Raising a lower bound with batches of operators: 8 electrons in 6 orbitals of oxaziridine

Oxaziridine (CH₃NO, SMILES C1NO1). Bond lengths in Å: C–N 1.41; C–H4 1.09. We keep 8 electrons in 6 localized RHF/6-31G* orbitals, and freeze the other 16. Filled in the mean field: 1 = sp(O), 2 = σ(C–N), 3 = σ(C–H4), 4 = sp(N). Empty: 5 = σ*(C–N), 6 = σ*(C–H4).

Let a_p and b_p remove an up and a down electron from orbital p, and E_pq = a_p†a_q + b_p†b_q. Then H = Σ h_pq E_pq + ½ Σ (pq|rs) (E_pq E_rs − δ_qr E_ps) is defined by these rounded integrals, with h_pq = h_qp and (pq|rs) = (qp|rs) = (rs|pq). Any others are set to zero. That can drop small repulsion integrals, apart from their mean field, which we add to h. With that and the rounding, this H is only a model of the active space. Energies are in millihartree.
h11 = −3490, h22 = −3919, h33 = −3253, h44 = −3455, h55 = −3000, h66 = −2344, h12 = 64, h13 = 16, h14 = 5, h15 = 7, h16 = −6, h23 = −130, h24 = −182, h25 = 144, h26 = −23, h34 = −33, h35 = −114, h36 = −311, h45 = 107, h46 = 12, h56 = −55
(11|11) = 875, (11|22) = 303, (11|33) = 254, (11|44) = 285, (11|55) = 304, (11|66) = 260, (22|22) = 734, (22|33) = 395, (22|44) = 517, (22|55) = 648, (22|66) = 397, (33|33) = 714, (33|44) = 265, (33|55) = 432, (33|66) = 647, (44|44) = 773, (44|55) = 496, (44|66) = 264, (55|55) = 634, (55|66) = 432, (66|66) = 639
(23|23) = 13, (24|24) = 34, (25|25) = 166, (26|26) = 13, (35|35) = 26, (36|36) = 157, (45|45) = 37, (56|56) = 23
(11|12) = 13, (11|15) = −7, (11|16) = 6, (11|24) = −7, (11|26) = −6, (11|36) = 36, (11|56) = −8, (22|12) = −24, (22|23) = 17, (22|24) = 27, (22|25) = −51, (22|34) = 8, (22|35) = 37, (22|36) = 88, (22|45) = −43, (22|56) = 15, (33|13) = −10, (33|23) = 12, (33|24) = 9, (33|25) = 96, (33|26) = 21, (33|34) = −14, (33|36) = 11, (33|45) = −26, (33|46) = 13, (33|56) = 11, (44|12) = −10, (44|14) = −7, (44|23) = 7, (44|24) = 28, (44|25) = −148, (44|34) = 6, (44|35) = 25, (44|36) = 31, (44|45) = 11, (44|46) = −32, (44|56) = 13, (55|12) = −18, (55|23) = 12, (55|24) = 13, (55|25) = −16, (55|35) = 24, (55|36) = 103, (55|45) = −31, (55|56) = 6, (66|12) = −6, (66|13) = −8, (66|23) = 8, (66|25) = 94, (66|26) = 16, (66|34) = −12, (66|36) = −6, (66|45) = −26, (66|46) = 15, (66|56) = 6
(23|24) = 6, (23|25) = 10, (23|26) = 11, (23|35) = 17, (23|36) = 8, (23|56) = 14, (24|25) = −19, (24|45) = −28, (24|56) = 7, (25|26) = 8, (25|36) = 38, (25|45) = −9, (25|46) = 12, (26|35) = 13, (26|56) = 16, (34|36) = 6, (35|36) = 6, (35|56) = 20, (36|45) = −9, (36|56) = −7

E₀ is the lowest energy of this finite-basis H for 8 electrons with total spin 0. ⟨H⟩ is linear in the moments γ_pq = ⟨E_pq⟩ and Γ(pq|rs) = ⟨E_pq E_rs⟩ − δ_qr γ_ps, the spin-free one- and two-electron reduced density matrices (RDMs). As H is real, we can take the state to be real, with γ_pq = γ_qp and Γ(pq|rs) = Γ(rs|pq) = Γ(qp|sr). Minimizing ⟨H⟩ over all values of the moments that meet a chosen set of necessary conditions is a semidefinite program, and gives a lower bound (the variational 2-RDM method, or bootstrap).

Our operators are the excitations E_pq, the triplet excitations M_pq = √6 b_p†a_q, the singlet pairs S_pq = b_q a_p + b_p a_q, the triplet pairs T_pq = √6 a_q a_p, the hole pairs S† and T†, and c_p = √2 a_p and c†. The square roots only clear fractions. Averaging a state over all directions of its spin leaves γ and Γ unchanged, so we always do so, for trial states too. Then γ and Γ determine the averages of our operators' products.

The N-representability conditions that we impose are:
- Sum rules, two for the number of electrons and one for the total spin: Σ γ_pp = 8, Σ_r Γ(pq|rr) = 7γ_pq and Σ_r Γ(pr|rq) = −2γ_pq.
- Box bounds: 0 ≤ γ_pp ≤ 2, 0 ≤ Γ(pp|qq) ≤ 4, and any other γ is within ±1 and Γ within ±2.
- ⟨A†A⟩ ≥ 0 for each single operator A above.
- The square O†O has ⟨O†O⟩ ≥ 0 for every real combination O of the operators in a chosen basis, so that their moment matrix ⟨A†B⟩ is positive semidefinite. It has a block for each type of operator, and the constant 1 counts as type E. Complete blocks give the P (S, T), Q (S†, T†) and G (E, M) conditions.

This H is small enough to diagonalize, so we do that first. To make a trial state, we take the main kets of the exact lowest state, and optimize and round their amplitudes. This trial state, which we don't normalize, gives an upper bound. In its kets, pq creates the singlet pair a_p†b_q† + a_q†b_p†, and pp creates a_p†b_p†.
ψ = 500|11 22 33 44⟩ − 47|11 33 44 55⟩ − 44|11 22 44 66⟩ − 10|11 22 33 55⟩ − 9|11 25 36 44⟩ − 7|11 24 33 55⟩ − 5|11 22 44 55⟩ − 5|11 26 35 44⟩ + 4|11 44 55 66⟩ + 3|11 22 36 45⟩ − 2|11 23 44 55⟩ − 2|11 23 44 66⟩ − 2|11 25 33 46⟩ − 2|11 33 44 56⟩ − 2|11 33 44 66⟩
Its energy is U ≈ −17189.038, and its correlation energy, counted from its first ket, is 33. The orbitals hold 2.00, 1.98, 1.98, 2.00, 0.02 and 0.02 electrons. By the gap we mean U minus the lower bound, and by a gain or loss a rise or fall of the lower bound. We also solve with complete blocks beforehand, and use that bound and E₀ to judge our progress and decide when to stop.

We start from 61 operators, and add 14 by a quick search that, after each solve, takes the candidate with the highest estimated gain per operator. That gives this basis:
Complete blocks: c, c†
Block E: all but E15, E16, E21, E24, E31, E32, E34, E51, E53, E54, E61, E62, E64 and E65
Block M: M11, M14, M16, M22, M25, M26, M33, M36, M41, M42, M44, M46, M52, M55, M63, M66
Block S: S11, S14, S22, S25, S33, S36, S44, S55, S66
Block S†: S11†, S14†, S22†, S25†, S33†, S36†, S44†, S55†, S66†
Block T: T14, T25, T36
Block T†: T14†, T25†, T36†
The bound is then −17231.6.

For a large molecule, one solve for each operator is too slow, so here we add batches of up to 5. A candidate is an operator or small group that would give its block a negative eigenvalue at the minimizer, and its square is that of the lowest eigenvector. In each round we shortlist up to 80 candidates, by cheap estimates that use ψ. Choices are made before rounding, and ties or very near ties are broken arbitrarily. Gains, losses and computed bounds follow from the rounded gaps, so a very small gain or loss shows as zero. Moments, matrix entries, weights and other diagnostics are each rounded from unrounded values, so they can disagree in the last digits, or show as zero when small. Numbers are computed in floating point unless they are called proved. Proved bounds are rounded outwards, and the windows between them come from the printed numbers, as do percentages. By the minimizer we mean the optimal moments, taken near their analytic centre if they aren't unique.

If a square averages to −v at the minimizer, forcing it up to zero should raise the bound by about kv²/2, where k is its stiffness. A new operator often gains more than that, since it allows other squares too. One extra solve gives the stiffness of every square: 1/k = gᵀ(∇²Φ)⁻¹g, where g is the gradient of that average with respect to the independent moments, and Φ = −μ Σ log det is the interior-point solver's barrier, summed over the blocks and scalar inequalities, at the central path's point with μ = gap/200.

Candidates can overlap, if they push the minimizer the same way. With C_ij = g_iᵀ(∇²Φ)⁻¹g_j, the overlap of two is C_ij/√(C_ii C_jj), and a batch's joint estimate is the maximum of w·v − wᵀCw/2 over weights w ≥ 0. We fill batches in several ways: by violation per operator, by estimate per operator, by whatever adds most to the joint estimate per operator, and by estimate within each of the two most promising blocks, if that gives a full batch that is new. To offset the factors √6, we divide the violations in blocks M, T and T† by 3 before comparing them. We then solve again for each batch and keep the best. The gains of single candidates and pairs are shown only for comparison, and the pairs are mostly those with the lowest and highest overlaps.

The dual solution is a certificate: it writes ⟨H⟩ as the bound plus nonnegative terms, such as weighted squares. A term's slack is its value in ψ, so the slacks add up to the gap and show where the bound, or ψ, falls short. In a tight certificate, an operator's square can therefore have a large weight only if the operator nearly annihilates ψ. A certificate's split into squares isn't unique, so squares that we quote in different places can come from different splits.

Round 1. The gap is 42.6.
Terms with most slack, taking at most one from each block: 14(2 − Γ(11|15)) has 28.
The off-diagonal moments that lower the minimizer's energy most, relative to ψ, are Γ(11|15) = 2 (0.00 in ψ; coefficient −14 in ⟨H⟩, counting every term with this moment), γ35 = 0.024 (0.000 in ψ; coefficient −228 in ⟨H⟩) and Γ(36|36) = −0.202 (−0.174 in ψ; coefficient 157 in ⟨H⟩).
The candidates in any of the batches:
add | lowest eigenvector of the enlarged matrix | eigenvalue −v | eigenvector's square in ψ | k | kv²/2 | gain
E15 | 0.7 E15 − 0.6 E11 + 0.3 E55 + 0.2 E22 + … | −2.2 | 0.01 | 7.5 | 18 | 28.4
E24 | 0.7 E24 − 0.5 E25 + 0.4 E36 + 0.3 E23 + … | −0.12 | 0.011 | 100 | 0.7 | 2.9
E31 | 0.7 E35 + 0.7 E31 + 0.03 E63 + … | −0.59 | 0.010 | 0.21 | <0.1 | 0.0
E32 | 0.7 E32 + 0.7 E25 + 0.2 E42 − 0.06 E23 + … | −0.18 | 0.009 | 97 | 1.6 | 4.3
E51 | 0.7 E11 − 0.5 E51 − 0.3 E55 − 0.2 E22 + … | −1.4 | 0.59 | 8.0 | 7.8 | 27.7
E65 | 0.7 E36 − 0.7 E65 + 0.1 E66 − 0.1 E42 + … | −0.13 | 0.011 | 180 | 1.5 | 2.8
M15 | 0.7 M15 + 0.6 M11 − 0.3 M55 − 0.2 M33 + … | −6.9 | <0.01 | 0.87 | 21 | 28.7
M32 | 0.7 M25 − 0.7 M32 − 0.07 M52 + … | −0.52 | 0.023 | 24 | 3.2 | 2.7
M43 | 0.7 M43 − 0.5 M22 + 0.5 M33 + 0.05 M26 + … | −0.14 | 0.006 | 44 | 0.4 | 1.5
M45 | 0.7 M45 − 0.7 M41 + 0.2 M22 − 0.1 M33 + … | −0.60 | 0.008 | 0.046 | <0.1 | 1.9
M51 | 0.7 M11 + 0.5 M51 − 0.3 M55 − 0.2 M33 + … | −4.5 | 1.8 | 1.1 | 11 | 27.7
M56 | 0.7 M56 − 0.7 M16 + 0.08 M11 − 0.08 M55 + … | −1.2 | 0.04 | 0.033 | <0.1 | 1.7
M65 | 0.7 M65 + 0.7 M36 + 0.2 M11 − 0.1 M66 + … | −0.42 | 0.028 | 14 | 1.2 | 2.5
S15 | 0.8 S15 − 0.4 S11 + 0.4 S55 + … | −3.1 | 0.82 | 0.16 | 0.8 | 25.5
S15† | 0.7 S15† − 0.7 S11† + 0.1 S55† + … | −4.2 | 0.08 | 1.7 | 15 | 28.2
T12† | 0.7 T12† − 0.7 T25† | −0.27 | <0.001 | 0.16 | <0.1 | 0.0
Some pairs of them:
one | other | overlap | gain from both
E15 | E51 | 0.99 | 28.4
E15 | M56 | −0.79 | 30.0
E31 | S15 | −0.43 | 25.5
S15 | S15† | 0.99 | 28.2
The batches:
filled by | candidates | sum of estimates | joint estimate | gain
most violated | S15†; S15; M15; E15; M51 | 65.8 | 25 | 28.9
highest estimates | M15; E15; S15†; M51; E51 | 72.8 | 25 | 28.9
best joint estimate | M15; M45; T12†; M56; E31 | 21 | 86 | 31.6
block M only | M15; M51; M32; M65; M43 | 36.8 | 25 | 33.8
block E only | E15; E51; E32; E65; E24 | 29.6 | 21 | 35.9
We keep E15, E24, E32, E51 and E65.

Round 2. The gap is 6.65.
Slack in each block or other part of the certificate, leaving out any that rounds to zero: single operators 0.1, E 5.4, M 0.4, S 0.1, S† 0.6, T† 0.1.
The candidates in any of the batches:
add | eigenvector | −v | in ψ | k | kv²/2 | gain
E16 | 0.7 E16 + 0.7 E15 + 0.04 E36 + … | −0.037 | 0.0001 | 19 | 0.01 | 0.41
E53 | 0.9 E36 + 0.3 E35 + 0.1 E63 + 0.07 E53 + … | −0.0083 | 0.0093 | 3200 | 0.11 | 0.86
E54 | 0.7 E26 + 0.4 E36 − 0.4 E45 − 0.1 E54 + … | −0.024 | 0.018 | 320 | 0.09 | 2.04
E62 | 0.9 E45 − 0.3 E25 + 0.1 E36 − 0.09 E62 + … | −0.016 | 0.018 | 1400 | 0.18 | 0.78
E64 | E25 + 0.09 E52 − 0.09 E36 + 0.06 E64 + … | −0.0080 | 0.0068 | 14000 | 0.45 | 1.10
M56 | 0.6 M56 − 0.6 M11 + 0.4 M55 + 0.2 M33 + … | −0.079 | 0.020 | 60 | 0.19 | 1.00
M65 | 0.6 M65 − 0.6 M11 + 0.4 M55 + 0.2 M42 + … | −0.074 | 0.022 | 72 | 0.20 | 1.14
S56 | 0.8 S56 − 0.5 S55 + 0.4 S66 + 0.08 S33 + … | −0.027 | 0.012 | 4.0 | <0.01 | 0.46
S46† | 0.5 S25† + 0.5 S36† − 0.5 S46† + 0.5 S44† + … | −0.0020 | 0.0016 | 14000 | 0.03 | 0.07
S56† | 0.9 S33† + 0.4 S22† + 0.1 S56† + 0.09 S66† + … | −0.035 | 0.033 | 500 | 0.31 | 1.02
T15†, T16† | 0.7 T15† − 0.7 T16† + … | −0.037 | <0.0001 | 620 | 0.42 | 0.40
T26† | 0.9 T25† + 0.3 T26† + 0.2 T36† | −0.0052 | 0.0040 | 8200 | 0.11 | 0.30
T45† | 0.8 T25† − 0.6 T45† + 0.2 T36† + … | −0.0045 | 0.00029 | 14000 | 0.14 | 0.43
T46† | 0.7 T46† − 0.6 T25† + 0.5 T36† + … | −0.0061 | 0.0026 | 3200 | 0.06 | 0.12
Some pairs of them:
one | other | overlap | gain from both
E64 | S56 | −0.28 | 1.50
M56 | M65 | 0.97 | 1.32
M65 | T15†, T16† | 0.75 | 1.15
The batches:
filled by | candidates | sum of estimates | joint estimate | gain
most violated | E16; S56†; S56; M56; M65 | 0.71 | 0.52 | 1.51
highest estimates | E64; S56†; T15†, T16†; M65 | 1.38 | 1.3 | 2.40
best joint estimate | E64; S56†; T15†, T16†; S46† | 1.21 | 1.3 | 2.40
block E only | E64; E62; E53; E54; E16 | 0.84 | 0.64 | 4.32
block T† only | T15†, T16†; T45†; T26†; T46† | 0.73 | 0.57 | 1.15
We keep E16, E53, E54, E62 and E64.

Round 3. The gap is 2.327.
Terms with most slack: the square of E66 + 0.99 E33 − 0.48 E32 − 2.8 + … with weight 124 has 0.6; the square of M33 + 0.61 M66 + 0.49 M36 + 0.45 M25 + … with weight 65 has 0.23.
The candidates in any of the batches:
add | eigenvector | −v | in ψ | k | kv²/2 | gain
M35 | 0.7 M36 + 0.6 M35 − 0.3 M33 + 0.2 M55 + … | −0.030 | 0.0018 | 550 | 0.25 | 0.245
M45 | 0.6 M45 + 0.5 M25 − 0.3 M46 − 0.3 M36 + … | −0.0056 | 0.00053 | 2200 | 0.034 | 0.078
M54 | 0.9 M25 + 0.3 M36 − 0.2 M46 + 0.019 M54 + … | −0.0020 | 0.00094 | 20000 | 0.040 | 0.112
M56 | 0.7 M66 − 0.6 M56 − 0.3 M55 − 0.3 M33 + … | −0.022 | 0.017 | 290 | 0.070 | 0.119
M65 | 0.7 M66 − 0.5 M65 − 0.4 M33 − 0.2 M55 + … | −0.012 | 0.015 | 450 | 0.032 | 0.063
S23 | 0.8 S66 + 0.4 S25 + 0.3 S55 − 0.014 S23 + … | −0.00034 | 0.00086 | 62000 | 0.004 | 0.011
S24 | S55 + 0.1 S36 + 0.1 S22 − 0.03 S24 + … | −0.0019 | 0.00087 | 22000 | 0.040 | 0.055
S35 | 0.7 S36 + 0.5 S55 − 0.5 S35 − 0.1 S66 + … | −0.0079 | 0.0058 | 2300 | 0.072 | 0.125
S45 | 0.7 S66 + 0.5 S25 + 0.3 S36 − 0.2 S45 + … | −0.00069 | 0.0011 | 7400 | 0.002 | 0.006
S56 | 0.7 S66 + 0.7 S56 − 0.2 S55 − 0.1 S36 + … | −0.023 | 0.0009 | 640 | 0.17 | 0.216
S35† | 0.6 S35† − 0.5 S36† − 0.5 S44† + 0.3 S33† + … | −0.014 | 0.0059 | 55 | 0.005 | 0.156
S45† | 0.6 S45† − 0.5 S33† + 0.5 S44† − 0.3 S36† + … | −0.0013 | 0.00044 | 12000 | 0.010 | 0.034
Some pairs of them:
one | other | overlap | gain from both
M56 | M65 | 0.92 | 0.155
M56 | S56 | 0.94 | 0.234
S24 | S35 | 0.09 | 0.171
S24 | S45† | −0.26 | 0.110
The batches:
filled by | candidates | sum of estimates | joint estimate | gain
most violated | S56; S35†; M35; S35; M56 | 0.567 | 0.24 | 0.278
highest estimates | M35; S56; S35; M56; M54 | 0.602 | 0.27 | 0.382
best joint estimate | M35; M54; M45; S24; S45† | 0.374 | 0.33 | 0.530
block M only | M35; M56; M54; M45; M65 | 0.426 | 0.30 | 0.494
block S only | S56; S35; S24; S23; S45 | 0.288 | 0.21 | 0.297
We keep M35, M45, M54, S24 and S45†.

Round 4. The gap is 1.797.
The candidates in any of the batches:
add | eigenvector | −v | in ψ | k | kv²/2 | gain
E34 | 0.6 E26 − 0.5 E25 + 0.4 E34 − 0.4 E45 + … | −0.0029 | 0.0027 | 210 | 0.001 | 0.009
M23 | 0.7 M25 + 0.4 M45 + 0.3 M33 − 0.1 M23 + … | −0.00063 | 0.0014 | 8100 | 0.002 | 0.018
M43 | 0.7 M45 + 0.4 M43 + 0.3 M66 − 0.2 M44 + … | −0.00088 | 0.0014 | 4800 | 0.002 | 0.005
M53 | 0.6 M26 + 0.4 M36 + 0.3 M66 − 0.02 M53 + … | −0.0014 | 0.0016 | 5300 | 0.005 | 0.016
M62 | 0.8 M45 + 0.4 M35 + 0.2 M25 − 0.02 M62 + … | −0.0019 | 0.00074 | 11000 | 0.020 | 0.058
M64 | 0.7 M36 + 0.4 M44 + 0.3 M35 + 0.01 M64 + … | −0.00061 | 0.00082 | 17000 | 0.003 | 0.015
S34 | 0.7 S66 + 0.4 S36 + 0.4 S25 − 0.011 S34 + … | −0.00021 | 0.0011 | 69000 | 0.002 | 0.005
S56 | 0.8 S55 + 0.5 S56 + 0.3 S66 − 0.2 S36 + … | −0.0011 | 0.00070 | 10000 | 0.006 | 0.014
S15† | 0.7 S15† + 0.4 S25† + 0.4 S45† − 0.3 S22† + … | −0.00036 | 0.00012 | 9100 | 0.001 | 0.002
S23† | 0.6 S23† + 0.5 S25† − 0.4 S22† − 0.3 S44† + … | −0.0026 | 0.00075 | 110 | <0.001 | 0.027
S24† | 0.7 S24† + 0.7 S36† + 0.1 S25† − 0.09 S45† + … | −0.0048 | 0.00078 | 89 | 0.001 | 0.016
S34† | 0.7 S34† + 0.5 S22† + 0.3 S44† − 0.3 S45† + … | −0.0018 | 0.00030 | 2700 | 0.004 | 0.011
S46† | 0.7 S44† − 0.5 S46† − 0.2 S25† − 0.2 S33† + … | −0.00060 | 0.00056 | 28000 | 0.005 | 0.014
S56† | 0.9 S33† + 0.3 S22† + 0.2 S45† + 0.007 S56† + … | −0.000065 | 0.00054 | 430000 | 0.001 | 0.003
T24† | 0.7 T24† − 0.7 T36† + … | −0.0059 | 0.00065 | 81 | 0.001 | 0.003
Some pairs of them:
one | other | overlap | gain from both
E34 | T24† | 0.65 | 0.010
M53 | T24† | −0.01 | 0.019
S34 | S34† | −0.25 | 0.021
S24† | T24† | 0.97 | 0.019
The batches:
filled by | candidates | sum of estimates | joint estimate | gain
most violated | S24†; E34; S23†; T24†; S34† | 0.007 | 0.006 | 0.054
highest estimates | M62; S56; M53; S46†; S34† | 0.040 | 0.040 | 0.154
best joint estimate | M62; S56; S46†; S34†; S34 | 0.037 | 0.042 | 0.151
block M only | M62; M53; M64; M43; M23 | 0.032 | 0.026 | 0.112
block S† only | S46†; S34†; S24†; S56†; S15† | 0.012 | 0.013 | 0.068
We keep M53, M62, S56, S34† and S46†.

With 20 operators added, the bound is −17190.681 and the gap is 1.643. We stop here, because little is left to gain in this way.

To judge what completing one block would gain, we can add up kv²/2 over the negative eigenvectors that it would have at the last minimizer:
block | lowest eigenvalue | Σ kv²/2 | gain
E | −0.0036 | 0.001 | 0.012
M | −0.0055 | 0.001 | 0.090
S | −0.0012 | 0.015 | 0.032
S† | −0.0064 | 0.001 | 0.128
T | −0.000073 | <0.001 | 0.001
T† | −0.0078 | 0.002 | 0.146
Completing every block, which gives all of P, Q and G, would leave a gap of 1.353. Adding the T1 and T2 conditions as well, ⟨O†O + OO†⟩ ≥ 0 for every cubic O, would leave 0.182.

Call an orbital full if it holds over 1.5 electrons in ψ, empty if under 0.5, and otherwise half-full. This is what the bound loses when a whole class of operators is taken out of the basis, leaving aside the constant and any linear operators:
block | takes electrons from | puts them into | operators | loss
E | full | full | 13 | 1458
E | empty | full | 8 | 99.6
E | full | empty | 7 | 31.0
E | empty | empty | 4 | 32.1
M | full | full | 7 | 0.261
M | empty | full | 7 | 4.25
M | full | empty | 5 | 4.13
M | empty | empty | 2 | 0.245
S | full, full | – | 6 | 0.686
S | empty, full | – | 2 | 0.082
S | empty, empty | – | 3 | 0.686
S† | – | full, full | 6 | 2.28
S† | – | empty, full | 4 | 0.242
S† | – | empty, empty | 2 | 1.43
T | full, full | – | 1 | 0.000
T | empty, full | – | 2 | 0.000
T† | – | full, full | 1 | 0.000
T† | – | empty, full | 2 | 0.130

The sum-of-squares certificate for the conditions that we chose, rounded to rational numbers and verified in exact arithmetic, proves E₀ ≥ −17190.681. These are some of its main squares:
weight | operator | slack
425 | E36 + 0.13 E25 + 0.12 E55 − 0.29 + … | 0.10
407 | E25 − 0.26 E44 + 0.19 E66 + 0.44 + … | 0.19
355 | E33 + E66 + 0.5 E22 − 3.9 + … | 0.42
197 | E22 + 0.95 E55 + 0.88 E44 − 3.75 + … | 0.18
114 | M25 + 0.4 M45 + 0.15 M36 − 0.12 M55 + … | 0.03
113 | S33† + 0.22 S36† + 0.12 S22† + 0.09 S25† + … | 0.07
Since E36 takes an electron from the nearly empty σ*(C–H4), it nearly annihilates ψ, and its square averages to only 0.017 there.
Since E25 puts an electron into the nearly full σ(C–N), it nearly annihilates ψ, and its square averages to only 0.019 there.
The sum E33 + E66 counts the electrons in σ(C–H4) and σ*(C–H4) together, and that number fluctuates much less than its parts: its variance is 0.00061 in ψ, against 0.032 for E33 alone.

With the trial state, we have proved −17190.681 ≤ E₀ ≤ −17189.038, a window of 1.643, or 5.0% of ψ's correlation energy. Our earlier diagonalization gave E₀ ≈ −17189.218, so the lower bound is off by 1.463 and the upper by 0.180.